A renormalized lower bound for the spin-1 XXZ chain with rhombic anisotropy and a field along x

Each site n ∈ ℤ has a spin Sₙ of length 1 (ħ = 1), and

H = Σₙ [SˣₙSˣₙ₊₁ + SʸₙSʸₙ₊₁ + 1.5 SᶻₙSᶻₙ₊₁ − 0.25 [(Sˣₙ)² − (Sʸₙ)²] − 2 Sˣₙ].

Bound the ground-state energy per site, e, by consistent marginals that a matrix-product tensor compresses.

Bounds are rounded outwards (lower ones down, upper ones up). Gaps come from the printed numbers.

Turning every second spin by π about x makes the summand SˣₙSˣₙ₊₁ − SʸₙSʸₙ₊₁ − 1.5 SᶻₙSᶻₙ₊₁ − 0.25 (Sˣₙ)² + 0.25 (Sʸₙ)² − 2 Sˣₙ, and all below is in that frame. Take the matrix-product state with A(+) = [[1, −2], [2, −2]], A(0) = [[4, −6], [6, 3]] and A(−) = [[15, 1], [−1, 0]]. On the entries 11, 12, 22 of a symmetric M, its transfer map M → ΣAMAᵀ is [[242, −22, 41], [11, −31, −14], [41, 28, 13]], with leading eigenvalue 248.61. Contracting with the left and right fixed points [[0.849, −0.026], [−0.026, 0.151]] and [[0.849, 0.026], [0.026, 0.151]] (shown rounded) gives ⟨SˣₙSˣₙ₊₁⟩ = −0.0434, ⟨SʸₙSʸₙ₊₁⟩ = 0.1595, ⟨SᶻₙSᶻₙ₊₁⟩ = 0.7824, ⟨(Sˣₙ)²⟩ = 0.6010, ⟨(Sʸₙ)²⟩ = 0.5028 and ⟨Sˣₙ⟩ = 0.3300, so e ≤ −2.0610. Bond dimension χ = 32 gives e ≤ −2.06635. The best product state found has −1.92983, which puts the correlation energy at about 0.13652. Gaps to −2.06635, in brackets below, are fractions of that.

Minimizing the energy over density matrices of a window whose left and right marginals agree gives e ≥ −2.380 on 2 sites (230%), −2.158 on 3 (67%), −2.081 on 4 (11%) and −2.0719 on 5 (4.1%), the last in 7 s.

Beyond four sites, keep only ω = (1⊗W⊗1)ρ(1⊗W⊗1)ᵀ, of side 9χ², where W sends the inner spins to the product of their matrices: ++ → [[−3, 2], [−2, 0]], +0 → [[−8, −12], [−4, −18]], +− → [[17, 1], [32, 2]], 0+ → [[−8, 4], [12, −18]], 00 → [[−20, −42], [42, −27]], 0− → [[66, 4], [87, 6]], −+ → [[17, −32], [−1, 2]], −0 → [[66, −87], [−4, 6]], −− → [[224, 15], [−15, −1]], and so on. If R and L multiply in one more spin's matrix on the right and on the left, the next length's ω′ ⪰ 0 has tr_right ω′ = (1⊗R)ω(1⊗R)ᵀ and tr_left ω′ = (L⊗1)ω(L⊗1)ᵀ. The state is also averaged over the rotation by π about x, which the four-site ρ must respect. The true state meets all these conditions whatever the tensor, so each entry below is a lower bound on e. A column ends when it stalls, closes the gap or grows costly.

sites | side of ρ | the tensor above | a χ = 3 tensor with energy −2.06564
6 | 729 | −2.0709 (3.3%), 0.2 s | −2.0704 (3.0%), 2 s
8 | 6561 | −2.0696 (2.4%), 0.3 s | −2.06735 (0.73%), 3 s
12 | 3¹² | −2.0696 (2.4%), 0.5 s | −2.06717 (0.60%), 6 s
16 | 3¹⁶ | −2.0696 (2.4%), 0.7 s | −2.06717 (0.60%), 11 s

Compression leaves a gap of 0.00082 at best in this table, 6.8 times smaller than the 0.00555 of five full sites. A random χ = 2 tensor gives −2.0718 (4.0%) on 12 sites. Altogether −2.06717 ≤ e ≤ −2.06635. The lower bound comes from the table's entry for 16 sites and χ = 3, and the upper from the state with χ = 32, by separate certificates that are not printed.

uncertified mean, in the turned frame | optimum on 16 sites, χ = 3 | a trial state of large χ
SˣₙSˣₙ₊₁ | −0.0494 | −0.0461
SʸₙSʸₙ₊₁ | 0.1793 | 0.1753
SᶻₙSᶻₙ₊₁ | 0.7588 | 0.7612
(Sˣₙ)² | 0.6082 | 0.6083
(Sʸₙ)² | 0.5086 | 0.5067
Sˣₙ | 0.3377 | 0.3388